Ground-state bootstrap of a Kerr oscillator and one linear mode

Bosonic modes a and b have, with no cut-off on the number of quanta,
  H = a†²a² − a†a + 2b†b + 0.5(a†b† + ab).
Bound its lowest eigenvalue E₀ on both sides.

Bounds, including derived ones, are rounded outwards (lower ones down, upper ones up). Widths, growth factors and percentages come from the printed numbers, and keep two significant digits.

H conserves a†a − b†b. Means are taken in a ground state, averaged over all phase rotations that fix H and complex conjugation, so they are real. The equations of motion are
  [a, H] = 2a†a² − a + 0.5b†
  [b, H] = 0.5a† + 2b
Stationarity, ⟨[O, H]⟩ = 0, gives
  O = ab: 2⟨a†a²b⟩ + 0.5⟨a†a⟩ + ⟨ab⟩ + 0.5⟨b†b⟩ + 0.5 = 0
No operator lowers the ground energy, so ⟨O†[H, O]⟩ ≥ 0:
  O = a: −2⟨a†²a²⟩ + ⟨a†a⟩ − 0.5⟨ab⟩ ≥ 0
  O = a†: 2⟨a†²a²⟩ + 3⟨a†a⟩ + 0.5⟨ab⟩ − 1 ≥ 0
  O = b: −0.5⟨ab⟩ − 2⟨b†b⟩ ≥ 0
  O = b†: 0.5⟨ab⟩ + 2⟨b†b⟩ + 2 ≥ 0
  O = a†a: −0.5⟨ab⟩ ≥ 0
  O = a†b: 2⟨a†²b†a²b⟩ − 0.5⟨a†a²b⟩ + ⟨a†b†ab⟩ + 0.5⟨b†ab²⟩ − ⟨ab⟩ − 3⟨b†b⟩ ≥ 0

For a short certificate, H equals −1.28 + Σ v†Gv, where the positive pivots of G's Gaussian elimination show that it is a sum of squares:
  v = (a†a, 1), G = [1, −1.065; −1.065, 1.15], pivots ≈ 1.0, 0.016
    v†Gv = a†²a² − 1.13a†a + 1.15
  v = (b, a†), G = [2, 0.5; 0.5, 0.13], pivots ≈ 2.0, 0.0050
    v†Gv = 0.13a†a + 0.5(a†b† + ab) + 2b†b + 0.13
So E₀ ≥ −1.28. With squares only, the optimum has ⟨(a†a − 1)(a†a − 2)⟩ = −0.059, which no whole number of quanta allows. Imposing (a†a − 1)(a†a − 2) ≥ 0 and (a†a − 2)(a†a − 3) ≥ 0, chosen near the mean number of quanta that diagonalization gives, closes 4.5% of its distance from the best upper bound found below.

By themselves, squares O†O with O above weight 2 add nothing, since their leading terms can't cancel. They count in the rows that impose both ⟨O†O⟩ ≥ 0 and ⟨O†[H, O]⟩ ≥ 0, which do not use the products. The weights are 1 for a and 2 for b. The table has the least and greatest ⟨H⟩ that the constraints allow, for all O up to a weight, from exactly checked semidefinite duals. The width between them is relative to 0.852, the best upper bound's gain over the best coherent state, whose energy is about −0.316.

constraints | free moments | lower | upper | width | seconds
squares only | 4 | −1.2540 | none | — | 0.03
squares and such products | 4 | −1.2501 | none | — | 0.04
both, weight 2 | 5 | −1.254 | −0.283 | 1.1 | 0.09
both, weight 3 | 9 | −1.1704 | −0.771 | 0.47 | 0.2
both, weight 4 | 14 | −1.1678123 | −1.1663 | 0.0018 | 0.3
both, weight 5 | 19 | −1.167811100 | −1.167811093 | 8.2×10⁻⁹ | 0.5

A trial state with 30 oscillator states a mode gives E₀ ≤ −1.167811099. With constraints left out at weight 4, each bound's distance from the opposite end of the best interval, [−1.167811100, −1.167811099], grows by the factor in brackets:

restriction | lower | upper
O above weight 2 only annihilates | −1.254 (×72000) | −0.283 (×590)
O above weight 2 has at most one creation operator | −1.167835 (×20) | −0.974 (×130)
no O above weight 2 mixes modes | −1.1708 (×2500) | −0.788 (×250)
⟨O†[H, O]⟩ ≥ 0 only to weight 3, stationarity kept | −1.1689 (×910) | −0.791 (×250)
⟨O†O⟩ only to weight 3 | −1.16837 (×470) | −0.917 (×170)

With ⟨H⟩ at most the trial state's energy, the constraints bound other means, beside uncertified values.

mean of | certified at weight 4 | an optimum with squares only
a†a | [1.05577, 1.05583] | 1.06
b†b | [0.05581, 0.05583] | 0.13
a†²a² | [0.11421, 0.11426] | 0.066
a†b† + ab | [−0.67578, −0.67576] | −1.03
a†b†ab | [0.11425, 0.11426] | not fixed

The best coherent state, rounded to a = 0.8 and b = −0.2, gives E₀ ≤ −0.310. On the Fock states |1, 0⟩, |2, 1⟩, |3, 2⟩,
  H = [−1, 0.5√2, 0; 0.5√2, 2, 0.5√6; 0, 0.5√6, 7],
and the vector (1, −0.24, 0.04) gives E₀ ≤ −1.16741. The ratio ⟨a†²a²⟩/⟨a†a⟩² is in [0.1024, 0.1026], so the number distribution is narrower than Poisson's. The covariance of a†a and b†b is positive, in [0.05530, 0.05534].